Two electrons in a double well, in one dimension

Two electrons (ħ = m = 1) move in the continuum on the whole line, in the potential v(x) = −4/cosh²((x + 1)/0.75) − 4/cosh²((x − 1)/0.75). They have the softened Coulomb repulsion w(r) = 2/√(r² + 0.0625). E is the lowest singlet, and E′ the lowest triplet.

Bounds, including those on v, orbital energies and Onsager's cost, are rounded outwards (lower ones down, upper ones up). Gaps come from the printed numbers.

Cutting the line at ±5 with Neumann conditions can only lower E, and v ≥ −0.001 outside. With one or two electrons out there, their repulsion dropped and the rest bounded as below, the energy is at least −2.869 − 0.001 = −2.870 or −2 × 0.001 = −0.002. So a lower bound for |x| < 5 holds on the whole line, up to −2.870.

Inside the cuts, orbitals 1 to 5 have energies of at least −2.869, −2.439, −0.735, −0.077, 0.109. Dropping w gives E ≥ −2 × 2.869 = −5.738.

Onsager: w is positive definite, so the two electrons with countercharges 0.6 and 0.6 at −1 and 1 have energy ≥ 0, self-terms included. In place of their repulsion, v gains 0.6w(|x + 1|) + 0.6w(|x − 1|), at a cost of ½(2 + 0.6² + 0.6²)w(0) + 0.36w(2) ≤ 11.238. The new levels inside the cuts give E ≥ 2 × 0.470 − 11.238 = −10.298, worse than dropping w.

A preliminary trial state gives E ≤ −4.22. Bazley's inequality w ≥ P[P(w + c)⁻¹P]⁻¹P − c holds for any projection P and shift c > 0. If P keeps the orbital products with energy under the cutoff −4.22 + c, all others stay at or above −4.22, and a finite matrix gives the bound. For the orbitals (1,1) alone, ⟨w⟩ ≈ 2.867 would become 1/0.33217 − 1 ≈ 2.011 at c = 1. The cutoff −3.22 keeps (1,1), (1,2), (1,3) and (2,2), where 1/(w + 1) ≈ [[0.332, 0, −0.058, −0.122], [0, 0.232, 0, 0], [−0.058, 0, 0.356, 0.080], [−0.122, 0, 0.080, 0.362]]. From unrounded entries and orbital energies, H becomes [[−3.265, 0, 0.319, 1.103], [0, −1.990, 0, 0], [0.319, 0, −1.617, −0.549], [1.103, 0, −0.549, −2.625]], which gives −4.226. The best trial state's main configurations in the first eight orbitals have these uncertified weights.
orbitals | energy | in that matrix's lowest state | in the best trial state (hard-wall orbitals)
(1,1) | −2 × 2.869 = −5.738 | 0.5871 | 0.5798
(2,2) | −2 × 2.439 = −4.878 | 0.3642 | 0.3687
(1,3) | −2.869 − 0.735 = −3.604 | 0.0487 | 0.0502
(1,5) | −2.869 + 0.109 = −2.760 | left out | 0.0005
(3,3) | −2 × 0.735 = −1.470 | left out | 0.0003
(2,4) | −2.439 − 0.077 = −2.516 | left out | 0.0003
all others | – | under 0.0005 | 0.0002

Rayleigh–Ritz with walls at ±5 gives upper bounds, and gaps are relative to w's effect, 1.52.
c | cutoff | Neumann states | lower | upper | gap | time
1 | −3.22 | 4 | −4.226 | −4.214 | 0.79% | 20 ms
3 | −1.22 | 15 | −4.2227 | −4.2209 | 0.12% | 30 ms
10 | 5.78 | 75 | −4.22209 | −4.22174 | 0.023% | 30 ms
30 | 25.78 | 246 | −4.221972 | −4.221926 | 0.0030% | 70 ms
Neumann cuts at ±2 give −4.596 inside and −3.951 outside, and walls there give −3.809. Neumann cuts at ±3 give −4.232 inside and −2.947 outside, and walls there give −4.212. Altogether −4.221972 ≤ E ≤ −4.221926.

The same method encloses the other state.
state | bound without w (inside the cuts) | main orbitals and weight | lower | upper | minus E
lowest triplet | −5.308 | (1,2), 97% | −4.198186 | −4.198146 | [0.023740, 0.023826]

Other repulsions give:
w | E | E′ − E
0.2/√(r² + 0.0625) | [−5.48009, −5.48005] | [0.29160, 0.29165]
0.5/√(r² + 0.0625) | [−5.18255, −5.18245] | [0.16857, 0.16869]
1/√(r² + 0.0625) | [−4.81078, −4.81068] | [0.07830, 0.07843]
3/√(r² + 0.0625) | [−3.70285, −3.70280] | [0.00889, 0.00900]